Klein–Gordon levels of a spinless particle in the Deutsch potential, from both sides

In the continuum in two dimensions (ħ = c = 1, unit mass), (E − V)²ψ = (1 − ∇²)ψ with V = −0.4(1 − e^(−0.2r))/r. Bound the lowest positive E for m = 0, |m| = 1 and |m| = 2. Errors are relative to the binding energy 1 − E.

Bounds are rounded outwards (lower ones down, upper ones up). Errors come from the printed numbers.

In each sector, and for any φ(r), completing a square gives 1 − ∇² ≥ M = 1 + φ′ + (2|m| + 1)φ/r − φ². A solution needs (E − V)² ≥ M somewhere, and V ≤ 0, so E ≥ inf L with L = V + √M. From above, a trial energy E < 1 is at or above the level once ⟨(E − V)²⟩ ≥ 1 + ⟨p²⟩ in some state, so any reduced radial function u gives E ≤ ⟨V⟩ + √(1 + ⟨p²⟩ − ⟨V²⟩ + ⟨V⟩²). From a simple start, and with coefficients from convex optimization, each step adds the term that does best and can be rounded and proved in interval arithmetic, with near ties going to the shorter formula. A few of the others, picked by rank, are compared with it, using unrounded and uncertified optima. The tables give L at a few radii, the lower bound's error, and the time to round and prove it. Errors are measured from the middle of a validated node count's interval.

Take m = 0.
1. With φ = 0.14, M = 0.14/r + 0.9804 and L ≥ 0.9525, tightest at r ≈ 3.7.
2. Adding e^(−0.2r) removes 95% of the error. That gain would be 91% as large with r e^(−0.05r) and 52% with r/√(400 + r²). With φ = 0.2 − 0.198e^(−0.2r), M = 0.2/r + 0.96 − 0.198e^(−0.2r)/r + 0.1188e^(−0.2r) − 0.039204e^(−0.4r) and L ≥ 0.96118, tightest at r ≈ 6.5.
3. Adding 1/(10 + r) removes 66% of the error. That gain would be 86% as large with e^(−0.05r) and 10% with r/(1 + r²). With φ = 0.274 − 0.114e^(−0.2r) − 1.548/(10 + r), M = 0.274/r + 0.924924 − 0.114e^(−0.2r)/r + 0.085272e^(−0.2r) − 1.548/(r(10 + r)) + 0.848304/(10 + r) − 0.012996e^(−0.4r) − 0.352944e^(−0.2r)/(10 + r) − 0.848304/(10 + r)² and L ≥ 0.96148, tightest at r ≈ 1.8 and 8.1.
4. Adding 1/(20 + r) removes 87% of the error. That gain would be 77% as large with r/(100 + r²) and 10% with r/√(100 + r²). With φ = 0.258 + 0.015e^(−0.2r) − 6.207/(10 + r) + 6.968/(20 + r), φ′ + φ/r = 0.258/r + 0.003(5/r − 1)e^(−0.2r) − 62.07/(r(10 + r)²) + 139.36/(r(20 + r)²) and L ≥ 0.961613, tightest at r ≈ 6.3 and 26.
A node count gives 0.9616335 < E < 0.9616336.
step | L(0.6) | L(2.6) | L(5.6) | L(10) | L(20) | error | time
1 | 1.0263 | 0.9546 | 0.9546 | 0.9626 | 0.9740 | 24% | 20 ms
2 | 0.96152 | 0.96154 | 0.96122 | 0.96175 | 0.96626 | 1.2% | 50 ms
3 | 0.96290 | 0.96154 | 0.96155 | 0.96153 | 0.96251 | 0.40% | 0.1 s
4 | 0.961710 | 0.961641 | 0.961615 | 0.961636 | 0.961632 | 0.054% | 0.2 s
u = √r e^(−0.14r) has ⟨p²⟩ = 0.0196, ⟨V⟩ = −7/150 ≈ −0.04667 and ⟨V²⟩ ≈ 0.00239, so the root is about 1.00965 and E ≤ 0.9630 (3.6%). u = √r e^(−0.21√(r² + 36)) has ⟨p²⟩ ≈ 0.0201039, ⟨V⟩ ≈ −0.0482704 and ⟨V²⟩ ≈ 0.0024925, so the root is about 1.0099215 and E ≤ 0.961652 (0.048%). The Schrödinger level, near 0.961761 with its rest mass, is too high by about 0.33%.

Take |m| = 1. As V ≥ −0.4/r, N = ½ + √(1 − 0.16) ≈ 1.41652 gives E ≥ N/√(N² + 0.16) ≥ 0.9623 (83%).
1. With φ = 0.16, M = 0.48/r + 0.9744 and L ≥ 0.9765, tightest at r ≈ 10.
2. Adding r/√(100 + r²) removes 95% of the error. That gain would be 95% as large with r e^(−0.05r). With φ = 0.027 + 0.159r/√(100 + r²), M = 0.081/r + 0.999271 + 0.636/√(100 + r²) − 0.008586r/√(100 + r²) − 0.025281r²/(100 + r²) − 0.159r²/(100 + r²)^(3/2) and L ≥ 0.97923, tightest at r ≈ 14.
3. Adding r/(5 + r) removes 60% of the error. That gain would be 92% as large with r/(2500 + r²). With φ = 0.0013 + 0.091r/√(100 + r²) + 0.11r/(5 + r), φ′ + 3φ/r = 0.0039/r + 0.091(400 + 3r²)/(100 + r²)^(3/2) + 0.11(20 + 3r)/(5 + r)² and L ≥ 0.979317, tightest at r ≈ 12.
A node count gives 0.97937600 < E < 0.97937601.
step | L(3) | L(7.2) | L(12) | L(19) | L(30) | error | time
1 | 1.0049 | 0.9779 | 0.9769 | 0.9792 | 0.9819 | 14% | 20 ms
2 | 0.97973 | 0.97941 | 0.97925 | 0.97940 | 0.98001 | 0.71% | 80 ms
3 | 0.979346 | 0.979395 | 0.979318 | 0.979425 | 0.979592 | 0.29% | 0.2 s
u = r^(3/2) e^(−0.15r) has ⟨p²⟩ = 9/400 = 0.0225, ⟨V⟩ = −98/3125 = −0.03136 and ⟨V²⟩ = 852/765625 ≈ 0.001113, so the root is about 1.011123 and E ≤ 0.97977 (1.9%). u = r^(3/2) e^(−0.182√(r² + 64)) has ⟨p²⟩ ≈ 0.02176483, ⟨V⟩ ≈ −0.03139174 and ⟨V²⟩ ≈ 0.00109092, so the root is about 1.01077166 and E ≤ 0.9793800 (0.019%).

Take |m| = 2. As V ≥ −0.4/r, N = ½ + √(4 − 0.16) ≈ 2.45959 gives E ≥ N/√(N² + 0.16) ≥ 0.9870 (15%).
1. With φ = 0.14, M = 0.7/r + 0.9804 and L ≥ 0.98798, tightest at r ≈ 18.
2. Adding r e^(−0.2r) removes 85% of the error. That gain would be 76% as large with r/√(400 + r²). With φ = 0.142 − 0.0196r e^(−0.2r), M = 0.71/r + 0.979836 − 0.1176e^(−0.2r) + 0.0094864r e^(−0.2r) − 0.00038416r²e^(−0.4r) and L ≥ 0.98861, tightest at r ≈ 12 and 24.
3. Adding r/(1 + r²) removes 63% of the error. That gain would be 92% as large with r/√(25 + r²). With φ = 0.1497 − 0.0113r e^(−0.2r) − 0.226r/(1 + r²), M = 0.7485/r + 0.97758991 − 0.0678e^(−0.2r) + 0.00564322r e^(−0.2r) − 0.00012769r²e^(−0.4r) − 1.356/(1 + r²) + 0.0676644r/(1 + r²) − 0.0051076r²e^(−0.2r)/(1 + r²) + 0.400924r²/(1 + r²)² and L ≥ 0.988677, tightest at r ≈ 12 and 26.
A node count gives 0.988717123 < E < 0.988717124.
step | L(7) | L(14) | L(21) | L(31) | L(50) | error | time
1 | 0.99637 | 0.98825 | 0.98808 | 0.98861 | 0.98920 | 6.5% | 20 ms
2 | 0.99015 | 0.98864 | 0.98863 | 0.98867 | 0.98902 | 0.95% | 70 ms
3 | 0.989487 | 0.988688 | 0.988688 | 0.988686 | 0.988765 | 0.36% | 0.2 s
u = r^(5/2) e^(−0.13r) has ⟨p²⟩ = 0.0169, ⟨V⟩ ≈ −0.0196001 and ⟨V²⟩ ≈ 0.0004434, so the root is about 1.0083852 and E ≤ 0.988786 (0.61%). u = r^2.95 e^(−0.156r) has ⟨p²⟩ ≈ 0.017593303, ⟨V⟩ ≈ −0.020014438 and ⟨V²⟩ ≈ 0.000453059, so the root is about 1.008732284 and E ≤ 0.98871785 (0.0064%).

Without the node counts, the best bounds above put the steps from one of these levels to the next between 0.01766 and 0.01777, and between 0.00929 and 0.00941.